Is there a gap in a weighted Fredkin chain?

Each site of an infinite chain has the states |u⟩, |d⟩, and H = Σhᵢ, where hᵢ acts on 3 consecutive sites as P₁ + P₂ + P₃, with orthogonal projectors on
P₁: |udu⟩ − 3|uud⟩
P₂: |dud⟩ − 3|udd⟩
P₃: the span of |duu⟩, |ddu⟩
Bound Δ, the infimum of the positive spectrum over all finite defects and domain walls between zero-energy states.

All bounds are rounded outwards (lower ones down, upper ones up). The percentage width comes from the printed bounds, as does the percentage after “at least”, which is rounded down.

The moves conserve the count N(d). Up to period 3, the repeating patterns on which no term acts are u and d.

Upper bounds. H maps a finite defect in such patterns only to other shapes and positions of it, and any positive level among these is at least Δ (z is the Bloch phase per step, tried at ±1). A search of hundreds of defects for low levels gave these examples:
- …ddd uuu… cannot move. On it H = 2.
- …uuu d uuu… only hops, in steps of 1. On it 10H = 20 − 3z − 3z⁻¹. At z = 1 this is 7/5.
- …uuu ddd… reaches more than 1000 shapes. Keeping 3, 10, 40, 200, 1000 of them, always adding the narrowest neighbour (widths up to 3, 5, 7, 9, 11), and minimizing ⟨H²⟩/⟨H⟩, which ignores zero modes, gives Δ ≤ 1.31, 1.25, 1.25, 1.25, 1.25.

On 4 sites, h₁+h₂ splits the strings on which it acts into connected classes:
uuud uudu uduu (and 1 more with this spectrum): [[9,−3,0], [−3,10,−3], [0,−3,11]]/10, characteristic polynomial (x − 1)(100x² − 200x + 81), eigenvalues (10 − √19)/10, 1, (10 + √19)/10
uudd udud: [[9,−3], [−3,1]]/5, eigenvalues 0, 2
uddu duud dudu: [[19,0,−3], [0,19,−3], [−3,−3,2]]/10, eigenvalues 1/10, 19/10, 2
duuu (and 1 more with this spectrum): 1
dduu: 2

On 5 sites, h₁+h₂+h₃ has these classes:
uuuud uuudu uuduu uduuu (and 1 more with this spectrum): [[9,−3,0,0], [−3,10,−3,0], [0,−3,20,−3], [0,0,−3,11]]/10, characteristic polynomial (x − 1)(50x³ − 200x² + 236x − 81), eigenvalues 0.612, 1, 1.22, 2.17
uuudd uudud uuddu uduud ududu (and 1 more with this spectrum): [[18,−6,0,0,0], [−6,11,0,−3,0], [0,0,28,0,−6], [0,−3,0,20,−3], [0,0,−6,−3,3]]/10, characteristic polynomial 2500x⁵ − 20000x⁴ + 57275x³ − 69100x² + 30459x − 2673, eigenvalues 0.115, 0.708, 1.97, 2.26, …
udduu duuud duudu duduu (and 1 more with this spectrum): [[29,0,0,−3], [0,19,−3,0], [0,−3,20,−3], [−3,0,−3,12]]/10, characteristic polynomial 1000x⁴ − 8000x³ + 23000x² − 28000x + 12081, eigenvalues 1.05, 1.70, 2.30, 2.95
duuuu (and 1 more with this spectrum): 1
dduuu (and 1 more with this spectrum): 2

A short certificate, checked exactly, is M = 0.03{h₁,h₂} + 0.47{h₂,h₃} + 0.47{h₃,h₄} + 0.03{h₄,h₅} + 0.04{h₁,h₃} + 0.9{h₂,h₄} + 0.06{h₃,h₅} + 0.5{h₁,h₄} + 0.5{h₂,h₅} + {h₁,h₅} + ΣᵢΣ_P aᵢ(P) Pᵢ ≥ 0, where h = ΣP:
projector | a₁, a₂, a₃, a₄, a₅ | 1 − Σa
P₁ | 0.05, 0.2, 0.17, 0.1, 0.15 | 0.33
P₂ | 0.2, 0.11, 0.17, 0.15, 0.04 | 0.33
P₃ | 0.01, 0.1, 0.4, 0.1, 0.06 | 0.33
The anticommutators have total weight 1 at each distance up to 4, as in H², and farther terms commute and have products ≥ 0. So the translates of M add up to at most H² − 0.33H, and Δ ≥ 0.33.

Lower bounds. Let εₘ be the least nonzero level of m consecutive terms with open ends. Terms more than 2 apart commute, so their products are ≥ 0, and ‖h‖ ≤ 1. Squaring the block and adding its translates, as Knabe did, then gives Δ ≥ (mεₘ − 2²)/(m − 2), which no length below makes positive. More flexibly, a semidefinite program makes Σᵢⱼhᵢhⱼ/(m − |i − j|) − γΣhᵢ/m + Y⊗1 − 1⊗Y ≥ 0 on the block, where Y acts on the excited states of m − 1 terms, within each class of strings that they connect. Over all translates Y cancels and only distant products are missing, so H² ≥ γH and Δ ≥ γ.
m | largest matrix | εₘ ≥ | in the class of | unknowns in Y | γ | seconds
3 | 5 | 0.1150 | uuudd | 22 | fails (≈ −0.28) | 0.03
4 | 9 | 0.1295 | uuuddd | 74 | 0.330 | 0.1
5 | 14 | 0.2155 | uuuuddd | 230 | 0.440 | 0.2
6 | 28 | 0.2310 | uuuudddd | 762 | 0.532 | 0.4
7 | 48 | 0.3155 | uuuuudddd | 2576 | 0.645 | 4
8 | 90 | 0.3311 | uuuuuddddd | – | not run | 0.07
9 | 165 | 0.4155 | uuuuuuddddd | – | not run | 0.2

What mattered at m = 6. Each version of that inequality is limited by a worst block state (uncertified), whose products at distance 0, 1, … add up to about the best γ, in units of its energy. With Y = 0 it has 4, 14, 32, 32, 14, 4% of its energy on successive terms, whereas Y forces equal shares.
version | % of its energy in the leading parts of h | products by distance | γ
Y = 0 | P₃: 60, P₁: 20, P₂: 20 | 1.0000, −0.3204, −1.0394, 0.3942, 0.0094, 0.0037 | 0.0475
no products beyond distance 2 | P₃: 64, P₁: 18, P₂: 18 | 1.000, −0.445, −0.832 | none
full | P₃: 53.2, P₁: 23.4, P₂: 23.4 | 1.000, −0.380, −0.846, 0.584, 0.088, 0.085 | 0.532

So 0.645 ≤ Δ ≤ 1.25, a width of 48% of the upper bound. The level ε₉ ≤ 0.4156, with 7, 10, 15, 12, 12, 12, 15, 10, 7% of its energy on successive terms (averaged over its degenerate states), lies at least 35% below Δ: the ends put it inside the bulk gap.